The Neumann gap of a polyomino of 22 squares

· · · · A · · · ·
· · · · B · · · ·
· · · · C · · · ·
· · D E F · · G H
· · · I J K L M ·
· · N O · P Q · ·
· R S · · · · · ·
T U · · · · · · ·
· V · · · · · · ·

With ∂ψ/∂n = 0 on the boundary of these 22 unit squares, the continuum −∇² has λ₁ = 0. Bound λ₂. Where does the comparison with a graph lose?

Bounds are rounded outwards (lower ones down, upper ones up). Widths come from the printed bounds.

Let m be the mean of ψ on a square. Over adjacent pairs, Σ(m − m′)² ≤ ∫|∇ψ|², and the variance within the squares is at most ∫|∇ψ|²/π². Adding the variances between and within them gives 1/λ₂ ≤ 1/a + 1/π², where a is the gap of the squares' graph Laplacian.

Dropping FJ and PQ leaves a tree. Join every pair of squares by its path. By Cauchy–Schwarz, 22/a is at most the largest total length of the paths through one link.

link | smaller side | sizes | each side's summed distances to it | total length
IJ | GHJKLMPQ | 8, 14 | 20, 44 | 8×14 + 14×20 + 8×44 = 744
IO | NORSTUV | 7, 15 | 20, 45 | 7×15 + 15×20 + 7×45 = 720
JK | GHKLMPQ | 7, 15 | 13, 58 | 7×15 + 15×13 + 7×58 = 706
NO | NRSTUV | 6, 16 | 14, 60 | 6×16 + 16×14 + 6×60 = 680
NS | RSTUV | 5, 17 | 9, 76 | 5×17 + 17×9 + 5×76 = 618
EI | ABCDEF | 6, 16 | 11, 55 | 6×16 + 16×11 + 6×55 = 602
KL | GHLMQ | 5, 17 | 7, 74 | 5×17 + 17×7 + 5×74 = 574
RS | RTUV | 4, 18 | 5, 93 | 4×18 + 18×5 + 4×93 = 534
EF | ABCF | 4, 18 | 6, 72 | 4×18 + 18×6 + 4×72 = 468
RU | TUV | 3, 19 | 2, 111 | 3×19 + 19×2 + 3×111 = 428
LM | GHM | 3, 19 | 3, 92 | 3×19 + 19×3 + 3×92 = 390
CF | ABC | 3, 19 | 3, 90 | 3×19 + 19×3 + 3×90 = 384
GM | GH | 2, 20 | 1, 111 | 2×20 + 20×1 + 2×111 = 282
BC | AB | 2, 20 | 1, 109 | 2×20 + 20×1 + 2×109 = 278
GH | H | 1, 21 | 0, 131 | 21 + 131 = 152
TU | T | 1, 21 | 0, 131 | 21 + 131 = 152
UV | V | 1, 21 | 0, 131 | 21 + 131 = 152
AB | A | 1, 21 | 0, 129 | 21 + 129 = 150
LQ | Q | 1, 21 | 0, 97 | 21 + 97 = 118
KP | P | 1, 21 | 0, 85 | 21 + 85 = 106
DE | D | 1, 21 | 0, 81 | 21 + 81 = 102

So a ≥ 11/372 and λ₂ ≥ 0.0294. The full Laplacian has the diagonal (1, 2, 2, 1, 3, 3, 2, 1, 3, 3, 3, 3, 2, 2, 2, 2, 2, 2, 2, 1, 3, 1). With 0.0476 taken off it, the pivots are 0.952, 0.902, 0.844, 0.952, 1.90, 1.24, 1.95, 0.440, 2.20, 1.23, 2.14, 2.48, 0.442, 1.95, 0.472, 1.08, −0.957, 1.95, 0.772, 0.952, 1.05, 0.00031. Only Q's is negative, so a > 0.0476 and λ₂ ≥ 0.0473. From above, try a bilinear ψ with these corner values:

  ·   ·   ·   ·  −5  −5   ·   ·   ·   ·
  ·   ·   ·   ·  −5  −5   ·   ·   ·   ·
  ·   ·   ·   ·  −4  −4   ·   ·   ·   ·
  ·   ·  −1  −1  −3  −4   · −18 −18 −19
  ·   ·  −1   0  −2  −5 −11 −16 −18 −19
  ·   ·  11   7   2  −8 −12 −14 −16   ·
  ·  19  15  11   7 −11 −12 −13   ·   ·
 23  21  19  15   ·   ·   ·   ·   ·   ·
 23  23  23   ·   ·   ·   ·   ·   ·   ·
  ·  24  24   ·   ·   ·   ·   ·   ·   ·

Summed from A to V, ∫|∇ψ|² = (0 + 6 + 4 + 4 + 30 + 28 + 16 + 6 + 264 + 304 + 178 + 84 + 48 + 192 + 244 + 60 + 16 + 112 + 192 + 16 + 64 + 6)/6 = 937/3, ∫ψ² = (900 + 732 + 508 + 22 + 96 + 454 + 11032 + 12324 + 240 + 520 + 3004 + 6360 + 9240 + 4452 + 1762 + 4188 + 5860 + 12376 + 8196 + 18232 + 16672 + 19884)/36 = 68527/18 and ∫ψ = 1/2. Without its mean, ψ gives λ₂ ≤ 0.0821. On triangles of diameter h, Crouzeix–Raviart elements with Liu's correction, and conforming linear ones, give these lower and upper bounds:

h | edges | lower | upper | width/upper | time
1 | 153 | 0.0582 | 0.0828 | 30% | 9 ms
1/2 | 570 | 0.0636 | 0.0735 | 13% | 20 ms
1/4 | 2196 | 0.0662 | 0.0702 | 5.7% | 40 ms
1/8 | 8616 | 0.0673 | 0.0689 | 2.3% | 0.3 s (also bounding λ₃ to λ₆)

Test each step on an accurate normalized trial state, of energy 0.06810 (uncertified). Its Σ(m − m′)² is 0.0487, which is 72% of that energy. Its means carry 99.5% of the norm, and their Rayleigh quotient on the graph is 0.0489, against a ≈ 0.0476. The largest jumps in m are 0.087 at IO, 0.083 at JK, 0.080 at NO and 0.073 at NS.